An interlayer exciton in a magnetic field

The carriers' planes are d = 5 apart, so v = 1/√(r² + 25). In excitonic units the relative motion in the continuum plane has H = −½∇² + V, with V = −v + 0.0078125r² for equal masses and zero pseudomomentum in a field B = 0.25. Enclose E, the second level with angular momentum m = 0.

Bounds are rounded outwards (lower ones down, upper ones up), and coefficients so as to lower each tangent and raise the parabola. Gaps and percentages come from the printed numbers.

Near 0, v ≈ 0.2 − 0.004r², and far out v ≈ 1/r − 12.5/r³. Since V ≥ −1/r, the Coulomb level with one node, n = 3/2, gives E ≥ −1²/(2·1.5²) = −2/9. V is convex in 1/r, so it lies above its tangent at r = 3.3, 0.1389 − 0.7287/r. Hence E ≥ 0.1389 − 0.7287²/(2·1.5²) ≥ 0.0208. V is concave in r², so it lies below the parabola −0.1799 + 0.00936r² that touches at r = 4.7. Its frequency is ω = √0.01872, so E ≤ −0.1799 + 3ω ≤ 0.2306.

Some values, each from the unrounded v:
r | r·v | V | tangent | parabola
0.1 | 0.0200 | −0.200 | −7.15 | −0.180
0.4 | 0.0797 | −0.198 | −1.68 | −0.178
1 | 0.196 | −0.188 | −0.590 | −0.171
2 | 0.371 | −0.154 | −0.225 | −0.142
3 | 0.514 | −0.101 | −0.104 | −0.0957
4 | 0.625 | −0.0312 | −0.0433 | −0.0301
6 | 0.768 | 0.153 | 0.0175 | 0.157
10 | 0.894 | 0.692 | 0.0660 | 0.756
20 | 0.970 | 3.08 | 0.102 | 3.56

Temple's E ≥ ⟨H⟩ − variance/(ρ − ⟨H⟩) needs a floor ρ under all but two levels of m = 0. The tangent at r = 4.3, with n = 5/2, gives 0.3461 − 1.52²/(2·2.5²) ≥ 0.1612, which is below E. Counting nodes in a staircase below V gives ρ = 0.48.

Lehmann's and Ritz's bounds from (1 + αr)exp(−αr), with a geometric sequence of α chosen afresh in each row. The moments (uncertified) are Ritz's, and the variance is that of the mixture with the highest Temple bound. Gaps are relative to the last ⟨v⟩.
functions | first α | ratio | ⟨r⟩ | ⟨v⟩ | variance | lower | upper | gap/⟨v⟩ | seconds, given the α
2 | 0.54 | 1.3 | 4.85 | 0.145 | 0.037 | 0.09 | 0.28 | 1.3 | 0.03
3 | 0.75 | 1.2 | 4.39 | 0.151 | 0.0095 | 0.198 | 0.236 | 0.25 | 0.04
4 | 0.9 | 1.2 | 4.21 | 0.153 | 0.0045 | 0.213 | 0.228 | 0.099 | 0.05
6 | 0.7 | 1.2 | 4.26 | 0.152 | 6.4e-4 | 0.2220 | 0.2241 | 0.014 | 0.2
9 | 0.6 | 1.2 | 4.24 | 0.152 | 2.2e-4 | 0.22329 | 0.22356 | 0.0018 | 0.08
13 | 0.7 | 1.2 | 4.24 | 0.152 | 6.2e-6 | 0.223479 | 0.223499 | 1.3e-4 | 0.1
18 | 0.4 | 1.2 | 4.24 | 0.152 | 6.5e-7 | 0.2234936 | 0.2234957 | 1.4e-5 | 0.1

So 0.2234936 ≤ E ≤ 0.2234957. Half of the variance comes from r < 5.5 with two functions, and from r < 6.7 with 18. Relative to ⟨v⟩, the earlier lower bounds fall short of the best upper one by 293% (Coulomb) and 133% (tangent).

Some low levels:
m, level | tangent | parabola | lower | upper
0, 1 | −0.1245 | −0.0506 | −0.05325 | −0.05323
1, 1 | 0.0208 | 0.0922 | 0.08858 | 0.08859
0, 2 | 0.0208 | 0.2306 | 0.22349 | 0.22350
2, 1 | 0.1612 | 0.2306 | 0.22688 | 0.22690
1, 2 | 0.1612 | 0.3663 | 0.35767 | 0.35774
0, 3 | 0.1612 | 0.4999 | 0.48865 | 0.48895
So 2p lies at least 0.134 below 2s.